The best order of 7 unequal ions on a ring

7 classical particles move on a circle of radius 1: 2 of kind A (charge q = 2), 3 of kind B (charge q = 3), 1 of kind C (charge q = 6) and 1 of kind D (charge q = 9). A pair at chord distance r adds qq′/r. Find the order in the ground state, and enclose its energy E₀.

Bounds, including the cost of other orders, are rounded outwards (lower ones down, upper ones up), and the closest rival's energy down and its slack up. Percentages come from the printed bounds.

Clusters first. Each pair is best off diametrically opposite, which gives AA 1 × 2, AB 6 × 3, AC 2 × 6, AD 2 × 9, BB 3 × 4.5, BC 3 × 9, BD 3 × 13.5, CD 1 × 27. So E₀ ≥ 158. The sum of a triple's three such pair energies has the minimum (certified as below) AAB 9.206 (×3), AAC 15.816 (×1), AAD 22.265 (×1), ABB 12.079 (×6), ABC 20.409 (×6), ABD 28.524 (×6), ACD 46.755 (×2), BBB 15.588 (×1), BBC 25.733 (×3), BBD 35.587 (×3), BCD 56.052 (×3). Each pair lies in 5 triples, and dividing the total by 5 gives E₀ ≥ 178.59. The 35 clusters of 4, divided by 10, give 194.93. The 21 clusters of 5, divided by 10, give 208.78.

In a fixed cyclic order a pair's angle θ stays between 0 and 2π, and with r = 2 sin(θ/2) its energy has a second derivative of at least (1/8)qq′. Under shifts δ with Σqδ = 0, the pairs' Taylor terms ½ × (1/8)qq′(δ − δ′)² add up to (7/4)Σqδ², as Σq = 28. So trial angles with net torques G (per radian) bound their whole order by E ≥ E_trial − Σ (1/7)G²/q. Take ABBCBAD at 0, 39.5, 83.7, 140.7, 197.9, 238, 299.2 degrees. For each later particle, a row gives the distance, the pair energy and the torque on that particle, each calculated from the angles.
A₁ | 0.676, 8.87793, 12.3635 | 1.334, 4.49652, 2.5101 | 1.884, 6.37102, 1.1374 | 1.976, 3.03698, −0.2391 | 1.749, 2.28671, −0.6338 | 1.012, 17.78537, −15.1572
B₂ | 0.752, 11.96095, 14.7281 | 1.545, 11.64696, 4.7835 | 1.965, 4.58114, 0.437 | 1.974, 3.03952, −0.2475 | 1.535, 17.58443, −7.3384
B₃ | 0.954, 18.86165, 17.3694 | 1.679, 5.35957, 1.7336 | 1.95, 3.07706, 0.351 | 1.905, 14.17478, −2.2687
C₄ | 0.957, 18.80124, 17.242 | 1.501, 7.99267, 3.517 | 1.965, 27.4823, 2.6088
B₅ | 0.686, 8.75044, 11.9883 | 1.547, 17.45794, 7.1573
A₆ | 1.018, 17.68029, 14.9479
particle | G | slack
A₁ | 0.0191 | 2.6×10⁻⁵
B₂ | 0.0008 | 3.0×10⁻⁸
B₃ | 0.0529 | 0.00013
C₄ | −0.0775 | 0.00014
B₅ | 0.0279 | 3.7×10⁻⁵
A₆ | 0.0271 | 5.2×10⁻⁵
D₇ | −0.0503 | 4.0×10⁻⁵
The rows' pair energies sum to 42.85453 + 48.813 + 41.47306 + 54.27621 + 26.20838 + 17.68029. The minimum for ABBCBAD is therefore in [231.30504, 231.30548].

trial for ABBCBAD | lower | upper | gap/E₀
equal spacing | 200 | 235 | 15%
equilibrium rounded to 5° | 230.62 | 231.40 | 0.34%
equilibrium rounded to 1° | 231.232 | 231.313 | 0.035%
equilibrium rounded to 0.1° | 231.30504 | 231.30548 | 0.00019%
Measured from the final upper bound, the cluster bounds leave 32%, 23%, 16% and 9.7%.

The closest rival, ABBCABD, taken at 0, 39.5, 83.7, 140.5, 191.5, 231.4, 299.1, has the torques −0.011, −0.002, −0.031, 0.028, 0.055, −0.099, 0.059, so it can't go below its energy less its slack, 231.3768 − 0.0009 = 231.3759. Certifying all 30 orders (up to rotation and reflection) at their equilibria, in interval arithmetic, took 0.05 s. The table has the lowest 14 and the highest two.
rank | order | spacings, each to the nearest degree | E, at least
1 | ABBCBAD | 39, 44, 57, 57, 40, 61, 61 | 231.30542
2 | ABBCABD | 39, 44, 57, 51, 40, 68, 61 | 231.3767
3 | ABBDABC | 39, 45, 68, 61, 40, 57, 51 | 231.3959
4 | AACBBBD | 35, 51, 57, 44, 45, 68, 61 | 231.3963
5 | ABACBBD | 39, 39, 51, 57, 45, 68, 61 | 231.3988
6 | ABBBCAD | 39, 44, 44, 57, 53, 62, 61 | 231.4049
7 | ABCBABD | 40, 57, 57, 39, 39, 67, 61 | 231.463
8 | ABBDBAC | 39, 45, 68, 68, 40, 51, 50 | 231.470
9 | AABCBBD | 34, 38, 57, 57, 45, 68, 60 | 231.490
10 | ABBBDAC | 39, 43, 45, 68, 62, 53, 51 | 231.498
11 | ABCABDB | 39, 57, 51, 40, 68, 67, 39 | 231.536
12 | ABBACBD | 39, 43, 39, 51, 59, 69, 61 | 231.539
13 | ABBCADB | 38, 44, 57, 53, 62, 67, 39 | 231.582
14 | AABDBBC | 33, 39, 67, 68, 45, 57, 50 | 231.592
29 | AABBCDB | 32, 37, 44, 57, 84, 67, 38 | 232.40
30 | AABBDCB | 32, 37, 44, 68, 84, 57, 38 | 232.43
The first equilibrium's energy is at most 231.30543. So 231.30542 ≤ E₀ ≤ 231.30543, and the ground state is ABBCBAD. Any inequivalent order costs at least 0.071 more, about 0.031% of E₀.